Two-electron density-matrix bounds for triplet TeO, (12e, 8o)

The bond length is set to 1.85 Å. H is the Coulomb Hamiltonian of 12 electrons in the 8 natural orbitals of a ³A₂ CASSCF/def2-SVP (core potential on Te) solution, with 10 inner orbitals (5 a₁, 1 a₂, 2 b₁, 2 b₂) kept full. This finite model is defined by its integrals in double precision, and its lower bounds say nothing about the continuum.

Orbitals (C2v labels; main atomic weights):
1 (a₁): mainly s (σ); O 2s 69%, Te 5s 29%
2 (a₁): mainly s (σ); Te 5s 62%, O 2s 24%
3 (a₁): σ; O 2p 66%, Te 5p 30%
4 (b₁), 5 (b₂): π; O 2p 58%, Te 5p 41%
6 (b₁), 7 (b₂): π*; Te 5p 58%, O 2p 41%
8 (a₁): σ*; Te 5p 56%, O 2p 25%

The determinant Φ with occupations |22222110⟩ and unpaired spins up lies at −341.6989 hartree. E is H's lowest triplet eigenvalue, in millihartree (mEh) from there, and −E will be called the correlation energy. How closely does each positivity condition bound E, and what does it forbid?

Energy bounds are rounded outwards (lower ones down, upper ones up). The gaps and percentages that follow come from the printed numbers, and are rounded down where marked ≥.

⟨H⟩ is linear in the one- and two-electron density matrices (the moments), so its minimum under conditions that every state obeys is a lower bound, here certified in interval arithmetic. The minimizing moments are called the optimum. With annihilators a, occupations n = a†a and their total N, ⟨B†B⟩ ≥ 0 for any linear combination B of monomials aa (D), a†a† (Q) or a†a (G). For aaa (T1) or a†aa (T2), the three-electron terms cancel in ⟨B†B + BB†⟩ ≥ 0. With S_z = S = 1, the sum rules are ⟨X(N↑ − 7)⟩ = ⟨X(N↓ − 5)⟩ = ⟨XS₊⟩ = 0 for X = 1 or a†a. They fix 21 ↑↑, 35 ↑↓ and 10 ↓↓ electron pairs, and 0, 3 and 3 hole pairs. The 876 distinct moments fill blocks of these sizes.
operators | A₁ | A₂ | B₁ | B₂
D, Q, ΔS_z = 0 | 24 | 8 | 16 | 16
D, Q, ΔS_z = ±1 | 8 | 4 | 8 | 8
G, ΔS_z = 0 | 48 | 16 | 32 | 32
G, ΔS_z = ±1 | 24 | 8 | 16 | 16
T1, ΔS_z = ±1/2 | 64 | 48 | 56 | 56
T1, ΔS_z = ±3/2 | 12 | 16 | 14 | 14
T2, ΔS_z = ±1/2 | 224 | 144 | 184 | 184
T2, ΔS_z = ±3/2 | 64 | 48 | 56 | 56

H couples Φ by V = 119 mEh to a function with occupations |22211220⟩ that lies Δ = 327 above it, so those two alone reach about Δ/2 − √(V² + Δ²/4) = −39. Full CI (96 ³A₂ functions) gives a state Ψ with the leading weights |22222110⟩ 0.910, |22211220⟩ 0.040, |22112211⟩ 0.017, |22121121⟩ 0.017, |22022112⟩ 0.0098, |22011222⟩ 0.0026 and occupations 1.999, 1.997, 1.941, 1.939, 1.939, 1.060, 1.060, 0.064. Ψ proves E ≤ −91.868 and is numerically exact, so a lower bound's gap to that is its own slack. Among cheaper upper bounds, CISD (47 functions) gives −85.5 and CISDT (84 functions) gives −88.1, with excitations counted by orbital occupations.

In the ladder, Pauli caps each spin orbital at one electron. An eigenvalue is the least value of a condition's mean square over B with coefficients of norm 1, and the last column has those below −10⁻⁵ of the next two conditions, at each optimum.
conditions | E ≥ | gap | gap over −E | seconds | eigenvalues
D | −13311 | 13219.132 | 14389% | 0.4 | Q −4.9, G −30
D+Pauli | −9358 | 9266.132 | 10086% | 0.3 | Q −1.0, G −9.1
DQ | −358 | 266.132 | 290% | 0.5 | G −0.70, T1 −0.34
DG | −109.42 | 17.552 | 19% | 0.6 | Q −0.042, T1 −0.013
DQG | −95.76 | 3.892 | 4.2% | 0.8 | T1 −0.0017, T2 −0.0059
DQG+T1 | −95.39 | 3.522 | 3.8% | 1.3 | T2 −0.0050
DQG+T2 | −92.153 | 0.285 | 0.31% | 8.1 | –
DQG+T1+T2 | −92.153 | 0.285 | 0.31% | 9.2 | –

D alone lets orbital 1 [mainly s (σ)] hold 5.65 electrons, and Pauli closes 30% of the D gap.

The D+Pauli optimum violates Q, for example on orbitals 2 [mainly s (σ)] and 4 [π]. For B = a†₂↑a†₄↑, B†B = (1−n₂↑)(1−n₄↑) = 1 − n₂↑ − n₄↑ + n₂↑n₄↑ has the rounded mean 0.000 in Ψ, but −0.844 in that optimum. In all, Q closes 97% of the D+Pauli gap. Imposing this inequality alone gives E ≥ −9336, or 0.2% of the gain from Q. All of Q on these 2 orbitals gives E ≥ −9305, or 0.6% of that gain.

The DQ optimum violates G, for example on orbitals 3 [σ], 4, 5 [π], 6, 7 [π*] and 8 [σ*]. Take B₁ = a†₇↓a₅↓, B₂ = a†₈↑a₃↑ and B₃ = a†₄↓a₆↓.
rounded mean of | Ψ | DQ
B₁†B₁ = n₅↓(1−n₇↓) = n₅↓ − n₅↓n₇↓ | 0.939 | 0.814
B₂†B₂ = n₃↑(1−n₈↑) = n₃↑ − n₃↑n₈↑ | 0.965 | 0.806
B₃†B₃ = (1−n₄↓)n₆↓ = n₆↓ − n₄↓n₆↓ | 0.060 | 0.185
B₁†B₂ = a†₅↓a₇↓a†₈↑a₃↑ = −a†₅↓a†₈↑a₇↓a₃↑ | −0.027 | −0.003
B₁†B₃ = a†₅↓a₇↓a†₄↓a₆↓ = a†₄↓a†₅↓a₇↓a₆↓ | 0.195 | 0.382
B₂†B₃ = a†₃↑a₈↑a†₄↓a₆↓ = −a†₃↑a†₄↓a₈↑a₆↓ | −0.095 | −0.379
For B = B₁ − B₂ − 2B₃, the last column gives ⟨B†B⟩ = 0.814 + 0.806 + 4×0.185 + 2×0.003 − 4×0.382 − 4×0.379 = −0.678, against 1.038 in Ψ. In all, G closes 99% of the DQ gap. Imposing this 3×3 block alone gives E ≥ −348, or 3.8% of the gain from G. All of G on these 6 orbitals gives E ≥ −104.40, or 97% of that gain.

The DG optimum violates Q, for example on orbitals 3 [σ] and 8 [σ*]. For B = a†₃↑a†₈↑, B†B = (1−n₃↑)(1−n₈↑) = 1 − n₃↑ − n₈↑ + n₃↑n₈↑ has the rounded mean 0.000 in Ψ, but −0.014 in that optimum. In all, Q closes 78% of the DG gap. Imposing this inequality alone gives E ≥ −108.28, or 8.3% of the gain from Q. All of Q on these 2 orbitals gives E ≥ −107.66, or 13% of that gain.

The DQG optimum violates T1, for example on orbitals 5 [π] and 6, 7 [π*]. For B = a₇↓a₆↓a₅↓ (braces are anticommutators), {B†, B} = n₅↓n₆↓n₇↓ + (1−n₅↓)(1−n₆↓)(1−n₇↓) = 1 − n₅↓ − n₆↓ − n₇↓ + n₅↓n₆↓ + n₅↓n₇↓ + n₆↓n₇↓ has the mean 0.0004 in Ψ, but −0.0003 in that optimum. In all, T1 closes 9.5% of the DQG gap. Imposing this inequality alone gains next to nothing. All of T1 on these 3 orbitals gains next to nothing.

The DQG optimum violates T2, for example on orbitals 3 [σ], 4, 5 [π], 6, 7 [π*] and 8 [σ*]. Take B₁ = a†₈↓a₅↓a₄↓, B₂ = a†₈↓a₇↓a₆↓ and B₃ = a†₃↓a₇↓a₄↓.
rounded mean of | Ψ | DQG
{B₁†, B₁} = n₄↓n₅↓(1−n₈↓) + (1−n₄↓)(1−n₅↓)n₈↓ = n₈↓ + n₄↓n₅↓ − n₄↓n₈↓ − n₅↓n₈↓ | 0.9149 | 0.9076
{B₂†, B₂} = n₆↓n₇↓(1−n₈↓) + (1−n₆↓)(1−n₇↓)n₈↓ | 0.0524 | 0.0579
{B₃†, B₃} = (1−n₃↓)n₄↓n₇↓ + n₃↓(1−n₄↓)(1−n₇↓) | 0.0172 | 0.0169
{B₁†, B₂} = [(1−n₈↓) + n₈↓]a†₄↓a†₅↓a₇↓a₆↓ = a†₄↓a†₅↓a₇↓a₆↓ | 0.1953 | 0.2079
{B₁†, B₃} = [n₄↓ + (1−n₄↓)]a†₃↓a†₅↓a₈↓a₇↓ = a†₃↓a†₅↓a₈↓a₇↓ | −0.0841 | −0.0921
{B₂†, B₃} = [n₇↓ + (1−n₇↓)]a†₃↓a†₆↓a₈↓a₄↓ = a†₃↓a†₆↓a₈↓a₄↓ | −0.0263 | −0.0307
For B = B₁ − 8B₂ − 9B₃, the last column gives ⟨B†B + BB†⟩ = 0.9076 + 64×0.0579 + 81×0.0169 − 16×0.2079 + 18×0.0921 − 144×0.0307 = −0.1073, against 0.2635 in Ψ. In all, T2 closes 93% of the DQG gap. Imposing this 3×3 block alone gains next to nothing. All of T2 on these 6 orbitals gives E ≥ −93.722, or 57% of the gain from T2.

The DQG+T1 optimum violates T2, for example on orbitals 4, 5 [π] and 6, 7 [π*]. Take B₁ = a†₅↑a₇↓a₄↓, B₂ = a†₅↑a₆↓a₅↓ and B₃ = a†₄↑a₆↓a₄↓.
rounded mean of | Ψ | DQG+T1
{B₁†, B₁} = n₄↓(1−n₅↑)n₇↓ + (1−n₄↓)n₅↑(1−n₇↓) = n₅↑ − n₄↓n₅↑ + n₄↓n₇↓ − n₅↑n₇↓ | 0.01716 | 0.01810
{B₂†, B₂} = (1−n₅↑)n₅↓n₆↓ + n₅↑(1−n₅↓)(1−n₆↓) | 0.01638 | 0.01725
{B₃†, B₃} = (1−n₄↑)n₄↓n₆↓ + n₄↑(1−n₄↓)(1−n₆↓) | 0.00053 | 0.00041
{B₁†, B₂} = [(1−n₅↑) + n₅↑]a†₄↓a†₇↓a₆↓a₅↓ = a†₄↓a†₇↓a₆↓a₅↓ | 0.01635 | 0.01742
{B₁†, B₃} = −[n₄↓ + (1−n₄↓)]a†₄↑a†₇↓a₆↓a₅↑ = −a†₄↑a†₇↓a₆↓a₅↑ | −0.00050 | −0.00062
{B₂†, B₃} = [n₆↓ + (1−n₆↓)]a†₄↑a†₅↓a₅↑a₄↓ = a†₄↑a†₅↓a₅↑a₄↓ | 0.00003 | 0.00005
For B = B₁ − B₂ + B₃, the last column gives ⟨B†B + BB†⟩ = 0.01810 + 0.01725 + 0.00041 − 2×0.01742 − 2×0.00062 − 2×0.00005 = −0.00042, against 0.00031 in Ψ. In all, T2 closes 92% of the DQG+T1 gap. Imposing this 3×3 block alone gains next to nothing. All of T2 on these 4 orbitals gives E ≥ −95.36, or 0.9% of the gain from T2.

The optima's moments, here and above, are uncertified. In this selection, n with no arrow counts both spins, and S is an orbital's spin.
rounded mean of | Ψ | DQG+T1+T2 | DQG+T1 | DQG | DQ
n₁ | 1.999 | 1.999 | 1.999 | 1.999 | 1.997
n₂ | 1.997 | 1.998 | 1.997 | 1.997 | 1.982
n₃ | 1.941 | 1.938 | 1.933 | 1.934 | 1.638
n₄, n₅ | 1.939 | 1.939 | 1.936 | 1.933 | 1.814
n₆, n₇ | 1.060 | 1.060 | 1.064 | 1.066 | 1.186
n₈ | 0.064 | 0.067 | 0.072 | 0.072 | 0.384
a†₈↑a†₈↓a₃↓a₃↑ | −0.104 | −0.108 | −0.108 | −0.111 | −0.377
a†₈↑a†₈↓a₂↓a₂↑ | −0.026 | −0.026 | −0.031 | −0.030 | −0.009
a†₈↑a†₈↓a₄↓a₄↑ | −0.017 | −0.017 | −0.019 | −0.021 | −0.011
S₆·S₇ | 0.231 | 0.231 | 0.229 | 0.229 | 0.202
S₃·S₈ | −0.024 | −0.024 | −0.029 | −0.027 | −0.002

So −92.153 ≤ E ≤ −91.868. CISD provably holds at least 85.5/95.76 ≥ 89.2% of the correlation energy by DQG, and 85.5/92.153 ≥ 92.7% by DQG+T1+T2.